Lower bounds from spin-reflection positivity for a 16-site piece of the square lattice in the attractive Hubbard model

The sites, with one orbital each, lie on a square grid:

             1   2
 3   4   5       6
 7       8   9  10  11
12  13  14      15  16

The 17 nearest-neighbour bonds are 1–2, 3–4–5, 8–9–10–11, 12–13–14, 15–16, 2–6, 3–7, 5–8, 6–10, 7–12, 8–14, 10–15 and 11–16. The Hamiltonian is H = −Σ tᵢⱼhᵢⱼ + U Σ nᵢ↑nᵢ↓, where hᵢⱼ = Σσ (c†ᵢσ cⱼσ + h.c.) hops along a bond. The hopping tᵢⱼ is 0.5 on 11–16 and 15–16, and 1 on the other bonds, with U = −2.

E(N) is the lowest energy of this finite lattice model with N electrons. We certify E(4) and its even neighbours.

Bounds are rounded outwards (lower ones down, upper ones up), unless marked ≈. Differences and percentages come from the printed numbers, and errors marked < are rounded up.

Every multiplet of 4 electrons has a state with two of each spin. Its amplitudes form a 120×120 matrix W, indexed by the up and down occupations a and b. H acts as L(W) = TW + WT + D∘W, where T is the one-body operator for two spinless fermions, ∘ multiplies entries and D(a, b) = −2a·b. So D is minus a Gram matrix.

Replacing a Hermitian W by |W| can't raise that term and changes no other, so some lowest state has W₀ ⪰ 0 (Lieb). If W ≻ 0 and L(W) ⪰ eW, then E(4) tr(W₀W) = tr(W₀L(W)) ≥ e tr(W₀W). This matrix form of Barta's bound needs only 120×120 factorizations for 14,400 amplitudes. The one-electron levels are ±2.284, ±1.989, ±1.543, ±1.414, ±1.276, ±0.523, ±0.214 and 0 (twice). W = 1 has L(W) = 2T − 4, so the lowest two give e ≈ 2×(−4.273) − 4 = −12.546. The best determinant found gives −9.42163 and a converged Lanczos vector −9.70721. Errors below are measured from the latter, as shares of the correlation energy between the two, 0.28558.

The matrix exp(−βT) is a number-projected BCS state, and multiplying its entries by exp(−gD), a Gutzwiller factor, keeps it positive. With tr W² = 1 and δ = 10⁻⁷ added to the diagonal, the largest e and the Rayleigh quotient bracket E(4) (a dash is below −100):

β | g = 0 | g = 0.05 | g = 0.1 | g = 0.2 | g = 0.3
0.3 | [−10.9, −7.3] | [−11.0, −7.1] | [−11.1, −6.9] | [−11.3, −6.4] | [−11.5, −6.1]
0.5 | [−10.43, −8.3] | [−10.48, −8.2] | [−10.58, −8.0] | [−10.8, −7.6] | [−11.0, −7.1]
0.7 | [−23, −8.81] | [−10.67, −8.76] | [−10.28, −8.6] | [−10.45, −8.3] | [−10.65, −7.9]
1.5 | [–, −9.24] | [−31, −9.34] | [−14.4, −9.39] | [−10.01, −9.35] | [−10.14, −9.12]
3 | [–, −9.35] | [−39, −9.47] | [−22, −9.55] | [−14.0, −9.60] | [−12.0, −9.48]
10 | [–, −9.27] | [−54, −9.37] | [−48, −9.45] | [−62, −9.53] | [−79, −9.46]

The best lower bound here, at β = 1.5 and g = 0.2, errs by 106%, and the best upper bound, at β = 3 and g = 0.2, by 38%. The latter state's own lower bound is worse than that of W = 1. Lanczos vectors grown from W = 1 needn't be positive, so δ is tuned for their lower bounds.

steps | least eigenvalue of W | δ | E(4) ≥ | error | E(4) ≤ | error
4 | −0.03 | 0.1 | −10.53 | 288% | −8.844 | 302%
8 | −0.02 | 0.3 | −10.57 | 302% | −9.608 | 35%
12 | −0.004 | 0.1 | −10.95 | 435% | −9.696 | 3.9%
16 | −0.002 | 0.03 | −10.98 | 446% | −9.7049 | 0.81%
24 | 2×10⁻⁶ | 3×10⁻⁴ | −9.91 | 71% | −9.70721 | <0.004%

After 72 Lanczos steps, W's eigenvalues begin 0.922, 0.230, 0.207, 0.106 and 0.098. With δ = 10⁻⁹ it proves −9.70723 ≤ E(4) ≤ −9.70721, in 0.1 s. Other sectors go the same way.

N | size of W | free electrons | E(N) ≥ | E(N) ≤ | E(N) − E(N − 2)
2 | 16 | −4.568 | −5.1000 | −5.0999 | –
4 | 120 | −8.546 | −9.7073 | −9.7072 | [−4.6074, −4.6072]
6 | 560 | −11.632 | −13.8541 | −13.8540 | [−4.1469, −4.1467]

So at N = 4 the next pair costs 0.4603 to 0.4607 more than the last, against 0.892 for free electrons.